Counting the vibrational levels of ²⁰⁵Tl⁺–²²Ne

Let ρ = r/(3.4 Å) > 0 be the scaled separation in ²⁰⁵Tl⁺–²²Ne, and u = 1/ρ. Without rotation, in cm⁻¹,

H = −B d²/dρ² + V, B = 0.07343, V = −304u⁴ + 827u⁶ − 2344u⁸ + 2337u¹⁰ − 868u¹² + 118u¹⁴.

B belongs to the reduced mass 19.86 daltons. V was fitted to counterpoise-corrected CCSD(T) energies in a diffuse triple-zeta basis from 2.8 to 6.4 Å (rms error 0.3% of the depth), so its coefficients are not the true long-range constants. The rounded numbers define H, whose continuum starts at 0.

Bound the number N of negative eigenvalues, and the scattering length of this model. All claims are about this model, not about experiment.

Bounds on the scattering length, and figures marked "at least" or "at most", are rounded outwards (lower ones down, upper ones up).

The substitution ψ(ρ) = ρφ(u) turns ⟨H⟩/B into ∫(φ′² + qφ²)du, where bound states have φ(0) = 0, and

q = V/(Bu⁴) ≈ −4140 + 11260u² − 31920u⁴ + 31830u⁶ − 11820u⁸ + 1607u¹⁰.

The long tail is now a finite well, since q ≥ 0 beyond u ≈ 1.19841. Bargmann's bound is the integral of u|q| over that well, about 2972.88 − 5807.48 + 15760.01 − 16924.92 + 7222.46 − 1175.1 = 2047.85, so N ≤ 2047.

The curve Au⁶ − Cu⁴ is solvable at zero energy, by u·exp(−√(A/B)u²/2) times Laguerre polynomials, and gains a level each time C/√(AB) passes 3, 7, 11, …. It lies under V for A = 240 and C = 474.4, as 170.4 + 587u² − 2344u⁴ + 2337u⁶ − 868u⁸ + 118u¹⁰ ≥ 0. Then C/√(AB) = 113.01, so N ≤ 28.

By Sturm's oscillation theorem, N is the number of nodes of the solution of φ″ = qφ that decays into the repulsive wall; it need not vanish at u = 0. Enclose q between staircases and integrate from a point beyond which q ≥ 0. The higher staircase, started with φ = 0, raises H and can only lose nodes. The lower one, started with φ′ = 0, can only gain them. On 6 steps of 0.2, with the phase 0.2√(−q) of each step in units of π:

u | q at most | phase | nodes so far | q at least | phase | nodes so far
1.2 to 1 | 50 | – | 0 | −3190 | 3.60 | 4
1 to 0.8 | −3180 | 3.59 | 4 | −3590 | 3.81 | 7
0.8 to 0.6 | −2920 | 3.44 | 7 | −3480 | 3.76 | 11
0.6 to 0.4 | −2860 | 3.40 | 10 | −3040 | 3.51 | 15
0.4 to 0.2 | −3030 | 3.50 | 14 | −3740 | 3.89 | 19
0.2 to 0 | −3730 | 3.89 | 18 | −4140 | 4.10 | 23

These staircases give 18 ≤ N ≤ 23. Once the two counts agree, no level crosses zero between the staircases, and the scattering length −3.4φ′(0)/φ(0) Å lies between theirs. Starting from u = 1.4:

steps | N | scattering length (Å) | time
16 | 20 to 22 | no bound | 60 ms
64 | 21 | [−114, 577] | 200 ms
256 | 21 | [19, 159] | 20 ms
1024 | 21 | [68, 97] | 60 ms
4096 | 21 | [78.5, 85.3] | 200 ms
16384 | 21 | [81.0, 82.8] | 0.99 s

So ²⁰⁵Tl⁺–²²Ne has exactly 21 vibrational levels in this model. Bargmann's integral is 97.5 times that, and the solvable curve has 7 too many. The semiclassical count, the integer part of ∫√(−q)du/π + 1/4 = 21.386, is right. Gribakin and Flambaum's estimate of the length is −218.766 tan 20.8860932π = 81.81 Å, which is not excluded. Some other isotopes, with 16384 steps:

pair | B | semiclassical | N | scattering length (Å)
²⁰⁵Tl⁺–²⁰Ne | 0.08004 | 20.49 | 20 | [2.9, 4.4]
²⁰³Tl⁺–²¹Ne | 0.07663 | 20.94 | 20 | [−1143, −1103]
²⁰⁵Tl⁺–²¹Ne | 0.07659 | 20.95 | 20 | [−1262, −1213]
²⁰³Tl⁺–²²Ne | 0.0735 | 21.38 | 21 | [88.9, 90.7]

Gaps and ratios use the printed bounds unless stated. Intermediate decimals and uncertified values are each rounded from full precision.